Counting the levels of a power plus a logarithm

In the continuum in three dimensions, H = −∇² + V(r) (ħ = 1, mass ½), with V(r) = r + 4 ln r. For E = 15, 13 and 10, limit the number N(ℓ) of levels below E with angular momentum ℓ, and the total Σ(2ℓ + 1)N(ℓ).

Limits and their constants are rounded outwards to the digits shown (lower ones down, upper ones up), before being turned into whole counts. The tables' limits and the percentages come from the printed numbers.

In t = ln r, N(ℓ) counts the levels of −d²/dt² − q below −λ², where λ = ℓ + ½ and q = r²(E − V). At E = 15, q = r²(15 − r − 4 ln r), which peaks at r ≈ 4.6 and vanishes at 7.14. As q ≤ 90.9 ≤ 10.5², only ℓ ≤ 9 can count (Hardy). Each nodal interval needs its own share of ∫q₊^p dt, where q₊ = max(q, 0) (Bargmann for p = 1, otherwise Glaser–Martin–Grosse–Thirring):
∫q₊ dt ≈ 111.57, times 1/2, gives N ≤ 55.79/λ
∫q₊² dt ≈ 6838.8, times 3/16, gives N ≤ 1283/λ³
∫q₊⁴ dt ≈ 3.8976×10⁷, times 945/8192, gives N ≤ 4497000/λ⁷
∫√q₊ dt ≈ 18.020, times 2/π, gives N ≤ 11.48, as V is monotonic (Calogero–Cohn)
Solvable wells in t, with y ∝ r^b, give both limits. Morse's c + A(2y − y²) has ⌈(√A − √(λ² − c))/|b| − ½⌉ levels. A negative count means none. Interval arithmetic proves:
(a) Aimed at ℓ = 6, y = (r/4.6)^(3/2) allows q ≥ −19.11 + 110(2y − y²), so N ≥ ⌈6.492 − 2√(λ² + 19.11)/3⌉.
(b) Aimed at ℓ = 0, y = (r/4.4)^(3/2) allows q ≥ −7.46 + 93(2y − y²), so N ≥ ⌈5.929 − 2√(λ² + 7.46)/3⌉.
(c) Aimed at ℓ = 0, y = (r/4.6)^(3/2) allows q ≤ 93(2y − y²), so N ≤ ⌈5.930 − 2λ/3⌉.
The table has the three integral limits that depend on λ, which are to be rounded down, and the lettered ones, which are to be rounded up. Then come the range that all the limits prove, Calogero and Cohn's included, and the true N from a validated node count.
ℓ | p=1 | p=2 | p=4 | (a) | (b) | (c) | proved | N
0 | 111.6 | 10300 | 576000000 | 3.55 | 4.07 | 5.60 | 5–6 | 5
1 | 37.2 | 381 | 264000 | 3.41 | 3.85 | 4.93 | 4–5 | 5
2 | 22.4 | 82.2 | 7370 | 3.13 | 3.46 | 4.27 | 4–5 | 4
3 | 15.94 | 29.93 | 699 | 2.75 | 2.96 | 3.60 | 3–4 | 4
4 | 12.4 | 14.1 | 121 | 2.30 | 2.41 | 2.93 | 3 | 3
5 | 10.2 | 7.72 | 29.6 | 1.80 | 1.83 | 2.27 | 2–3 | 3
6 | 8.59 | 4.68 | 9.18 | 1.26 | 1.22 | 1.60 | 2 | 2
7 | 7.44 | 3.05 | 3.37 | 0.70 | 0.60 | 0.93 | 1 | 1
8 | 6.57 | 2.09 | 1.41 | 0.11 | −0.03 | 0.27 | 1 | 1
9 | 5.88 | 1.50 | 0.65 | −0.48 | −0.67 | −0.40 | 0 | 0
The total, 186, is bracketed by 5 + 12 + 20 + 21 + 27 + 22 + 26 + 15 + 17 = 165 and 6 + 15 + 25 + 28 + 27 + 33 + 26 + 15 + 17 = 192. For ℓ ≤ 9, Bargmann alone allows 1061, and all the integrals 466. Numerically, as λ rises from ½, N drops at λ ≈ 2.18, 3.86, 5.51, 7.13 and 8.74. These have Σλ ≈ 27.42 and Σλ³ ≈ 1265, which are 49% and 99% of their Lieb–Thirring limits, 55.79 and 1283.

At E = 13, q = r²(13 − r − 4 ln r), which peaks at r ≈ 3.8 and vanishes at 5.90. As q ≤ 55.75 ≤ 7.5², only ℓ ≤ 6 can count. The integrals are about 69.043, 2596.0, 5564400 and 14.230, so N ≤ 34.53/λ, 486.8/λ³, 641900/λ⁷ and 9.06.
(a) Aimed at ℓ = 4, y = (r/3.8)^(3/2) allows q ≥ −8.38 + 64(2y − y²), so N ≥ ⌈29/6 − 2√(λ² + 8.38)/3⌉.
(b) Aimed at ℓ = 0, y = (r/3.6)^(3/2) allows q ≥ −2.51 + 53(2y − y²), so N ≥ ⌈4.353 − 2√(λ² + 2.51)/3⌉.
(c) Aimed at ℓ = 4, y = (r/3.8)^(3/2) allows q ≤ 1.76 + 54(2y − y²), so N ≤ ⌈4.399 − 2√(λ² − 1.76)/3⌉ for λ² > 1.76.
(d) Aimed at ℓ = 0, y = (r/4)^(3/2) allows q ≤ 58(2y − y²), so N ≤ ⌈4.578 − 2λ/3⌉.
ℓ | p=1 | p=2 | p=4 | (a) | (b) | (c) | (d) | proved | N
0 | 69.1 | 3900 | 82200000 | 2.87 | 3.24 | none | 4.25 | 4–5 | 4
1 | 23.1 | 145 | 37600 | 2.65 | 2.89 | 3.94 | 3.58 | 3–4 | 4
2 | 13.9 | 31.2 | 1060 | 2.28 | 2.37 | 2.99 | 2.92 | 3 | 3
3 | 9.87 | 11.4 | 99.8 | 1.80 | 1.79 | 2.24 | 2.25 | 2–3 | 2
4 | 7.68 | 5.35 | 17.2 | 1.26 | 1.17 | 1.54 | 1.58 | 2 | 2
5 | 6.28 | 2.93 | 4.22 | 0.68 | 0.53 | 0.85 | 0.92 | 1 | 1
6 | 5.32 | 1.78 | 1.31 | 0.08 | −0.11 | 0.16 | 0.25 | 1 | 1
The total, 87, is bracketed by 4 + 9 + 15 + 14 + 18 + 11 + 13 = 84 and 5 + 12 + 15 + 21 + 18 + 11 + 13 = 95.

At E = 10, q = r²(10 − r − 4 ln r), which peaks at r ≈ 2.7 and vanishes at 4.23. As q ≤ 24.26 ≤ 5.5², only ℓ ≤ 4 can count. The integrals are about 30.518, 499.67, 202850 and 9.5209, so N ≤ 15.26/λ, 93.69/λ³, 23410/λ⁷ and 6.07.
(a) Aimed at ℓ = 3, y = (r/2.7)^(3/2) allows q ≥ −1.98 + 26(2y − y²), so N ≥ ⌈2.899 − 2√(λ² + 1.98)/3⌉.
(b) Aimed at ℓ = 0, y = (r/2.6)^(3/2) allows q ≥ −0.73 + 23(2y − y²), so N ≥ ⌈2.697 − 2√(λ² + 0.73)/3⌉.
(c) Aimed at ℓ = 3, y = (r/2.8)^(3/2) allows q ≤ 3.51 + 21(2y − y²), so N ≤ ⌈2.556 − 2√(λ² − 3.51)/3⌉ for λ² > 3.51.
(d) Aimed at ℓ = 0, y = (r/3)^(3/2) allows q ≤ 27(2y − y²), so N ≤ ⌈2.965 − 2λ/3⌉.
ℓ | p=1 | p=2 | p=4 | (a) | (b) | (c) | (d) | proved | N
0 | 30.6 | 750 | 3000000 | 1.90 | 2.03 | none | 2.64 | 3 | 3
1 | 10.2 | 27.8 | 1380 | 1.52 | 1.54 | none | 1.97 | 2 | 2
2 | 6.11 | 5.997 | 38.4 | 0.98 | 0.93 | 1.46 | 1.30 | 1–2 | 2
3 | 4.36 | 2.19 | 3.64 | 0.38 | 0.29 | 0.59 | 0.64 | 1 | 1
4 | 3.40 | 1.03 | 0.63 | −0.25 | −0.36 | −0.17 | −0.03 | 0 | 0
The total, 26, is bracketed by 3 + 6 + 5 + 7 = 21 and 3 + 6 + 10 + 7 = 26.